An infinite buckled honeycomb sheet of InBi, with a cell of 8.8 bohr and model ions

The sheet has two axes of 8.8 bohr at 120°, and each cell holds In at (1/3, 2/3, 0.8) and Bi at (2/3, 1/3, −0.8), given as two fractions of those axes and a height z in bohr. The atoms are clamped model ions, with Z = 3, r_c = 1.1 for In, and Z = 5, r_c = 1.1 for Bi. They repel as point charges, and attract an electron by −Z[erf(2r/r_c + 2) + erf(2r/r_c − 2)]/2r. Electrons, N = 8 per cell, move in all of three-dimensional space with kinetic energy p²/2 and repulsion 1/r (atomic units). Bound the ground-state energy per cell, e, in the limit of large periodic supercells. Then do the same for a second geometry (checkerboard sheet), with N = 8. That sheet has two perpendicular axes of 7.7 bohr, and each cell holds In at (0, 0, 0) and Bi at (1/2, 1/2, 0), given as two fractions of those axes and a height z in bohr.

Bounds are rounded outwards (lower ones down, upper ones up). Gaps, percentages and bounds on energy differences come from the printed numbers.

From below. Replace the repulsion by erf(r/s)/r with s = 2.1, which is smaller and has a positive Fourier transform. Its energy then lies above its tangent at any reference charge (Onsager). Neutralize each ion by Gaussian clouds ∝ exp(−r²/w²), with the charges In 3 (w = 2.5); Bi 5 (w = 2.1). The electrons become independent, and a cloud of charge q adds q erf(r/√(w² + s²))/r to its ion's potential, which makes it short-ranged:

r | 0.6 | 1 | 3 | 4 | 6
In | 0.53 | −0.19 | −0.19 | −0.062 | −0.0047
Bi | 1.0 | −0.16 | −0.26 | −0.071 | −0.0036

The constants per cell are −N/(s√π) = −2.149 for the electrons' self-energy, −5.113 for the clouds', and 0.456 from the leftover repulsions Σqq′ erfc(d/√(w² + w′² + s²))/d between sites at distance d. They come from these pairs, at unrounded d:

pair | d | number per cell | energy
In–Bi | 5.327 | 3 | 0.442
In–In | 8.800 | 3 | 0.008
Bi–Bi | 8.800 | 3 | 0.005
others | – | – | 0.0008

Neumann walls can only lower the levels, so cut space at a centred slab of thickness 14. Outside it the potential exceeds −0.0037, so nothing there lies below the Fermi level, −0.141. Each screened ion's potential is negative from the walls on, so adding its mirror images lowers the potential inside and makes it periodic. Those bands are certified with 1418 cosine and plane waves, where a Schur complement for the others costs 0.0024, and on 100 k-points, where concavity in k costs 0.0091. With both allowances they sum to at least −2.171, and the occupied ones, with all but the farthest waves' part of that complement, are:

band | near k = 0 | sampled range | electrons | energy
1 | −0.463 | −0.463 to −0.429 | 2 | −0.883
2 | −0.205 | −0.313 to −0.205 | 2 | −0.569
3 | −0.169 | −0.225 to −0.169 | 2 | −0.396
4 | −0.169 | −0.173 to −0.141 | 2 | −0.313
The energies total −2.161. Concavity, the farthest waves and rounding take off another 0.010.

From above. Take Bloch orbitals that vanish on the walls (1309 waves, periodic parts frozen around each of 25 k-points). Confining the electric field to the slab can only raise its energy (Thomson), which bounds the electrostatics by an Ewald sum over mirror images, whose cores only repel. The freezing damps exchange at separation r by no more than a factor 1 − (r/20)², and what lies beyond is negative and dropped.

trial state | kinetic | ions and Hartree ≤ | exchange ≤ | e ≤ | time
unpolarized | 2.233 | −7.736 | −1.745 | −7.24 | 10 s

The lower bound depends on the clouds as follows, each with its own s. The sums list the three constants in the order above, and gaps are relative to the trial state's exchange energy.

clouds | s | constants + bands | e ≥ | gap to −7.24, over 1.745 | time
points (w = 0) | 2.9 | −1.556 − 6.615 + 0.080 − 1.690 | −9.79 | 146% | 12 s
In 3 (w = 2.5); Bi 5 (w = 2.1) | 2.1 | −2.149 − 5.113 + 0.456 − 2.171 | −8.98 | 100% | 8 s

At fixed clouds, s trades two losses, measured here in the best trial state: the dropped repulsion erfc(r/s)/r, mirror images included, and the energy of the density's fluctuations about its mean.

s | dropped repulsion | fluctuations | constants + bands | e ≥
0.95 | 0.160 | 3.14 | −4.751 − 5.911 + 0.229 − 0.456 | −10.89
1.5 | 0.402 | 1.55 | −3.009 − 5.561 + 0.310 − 1.021 | −9.29
2.1 | 0.789 | 0.867 | −2.149 − 5.113 + 0.456 − 2.171 | −8.98
2.6 | 1.19 | 0.583 | −1.736 − 4.730 + 0.631 − 3.337 | −9.18
3.2 | 1.76 | 0.390 | −1.410 − 4.296 + 0.911 − 4.867 | −9.67

The walls can also be moved in. The spreads are the electrons' uncertified rms z.

slab | potential outside ≥ | e ≥ (Neumann) | spread | e ≤ (Dirichlet) | spread
9 | −0.12 | −9.07 | 1.76 | −7.12 | 1.60
12 | −0.016 | −8.99 | 1.71 | −7.23 | 1.74
14 | −0.0037 | −8.98 | 1.69 | −7.24 | 1.78

So −8.98 ≤ e ≤ −7.24, a gap of 0.218 per electron. Per cell it is 100% of the trial exchange energy and 24% of the upper bound's size. Narrowing the slab to 9 costs 0.09 below and 0.12 above. At s = 2.1 the two losses make up 45.3% and 49.8% of the gap, and the band sum's allowances 0.7%, which leaves 4.2% for the rest.

The second sheet. With s = 2 and the clouds In 1.7 (w = 2.5) + 1.3 (w = 2.4); Bi 5 (w = 2.1), the pair terms include 0.472 from 4 In–Bi at 5.445, 0.015 from 2 In–In at 7.700 and 0.015 from 2 Bi–Bi at 7.700. In a slab of 12, the floor outside is −0.0067 and the bands fill to −0.113:

band | parity | near k = 0 | sampled range | electrons | energy
1 | even in z | −0.457 | −0.457 to −0.383 | 2 | −0.846
2 | even in z | −0.179 | −0.323 to −0.179 | 2 | −0.547
3 | even in z | −0.158 | −0.248 to −0.118 | 2 | −0.354
4 | even in z | −0.109 | −0.237 to −0.030 | 0.52 | −0.085
5 | odd in z | −0.161 | −0.161 to −0.090 | 1.48 | −0.200
The energies total −2.032. Concavity, the farthest waves and rounding take off another 0.016.

trial state | kinetic | ions and Hartree ≤ | exchange ≤ | e ≤ | time
unpolarized | 2.293 | −7.753 | −1.740 | −7.20 | 3 s

clouds | s | constants + bands | e ≥ | gap to −7.20, over 1.740 | time
points (w = 0) | 2.8 | −1.612 − 6.851 + 0.067 − 1.457 | −9.86 | 153% | 0.6 s
In 3 (w = 2.5); Bi 5 (w = 2.1) | 2 | −2.257 − 5.189 + 0.521 − 2.084 | −9.01 | 104% | 0.6 s
In 1.7 (w = 2.5) + 1.3 (w = 2.4); Bi 5 (w = 2.1) | 2 | −2.257 − 5.206 + 0.502 − 2.048 | −9.01 | 104% | 0.6 s

s | dropped repulsion | fluctuations | constants + bands | e ≥
0.9 | 0.149 | 3.40 | −5.015 − 5.960 + 0.248 − 0.440 | −11.17
1.4 | 0.369 | 1.75 | −3.224 − 5.652 + 0.332 − 0.903 | −9.45
2 | 0.772 | 0.960 | −2.257 − 5.206 + 0.502 − 2.048 | −9.01
2.5 | 1.22 | 0.643 | −1.805 − 4.820 + 0.715 − 3.274 | −9.19
3 | 1.74 | 0.458 | −1.505 − 4.447 + 1.000 − 4.651 | −9.61

slab | potential outside ≥ | e ≥ (Neumann) | spread | e ≤ (Dirichlet) | spread
7 | −0.23 | −9.38 | some at the floor | −6.88 | 1.29
10 | −0.031 | −9.03 | 1.57 | −7.17 | 1.53
12 | −0.0067 | −9.01 | 1.56 | −7.20 | 1.59

So −9.01 ≤ e ≤ −7.20, a gap of 0.226 per electron. Per formula unit, the second energy minus the first lies between −1.77 and 1.78, though the upper bounds alone differ by 0.04.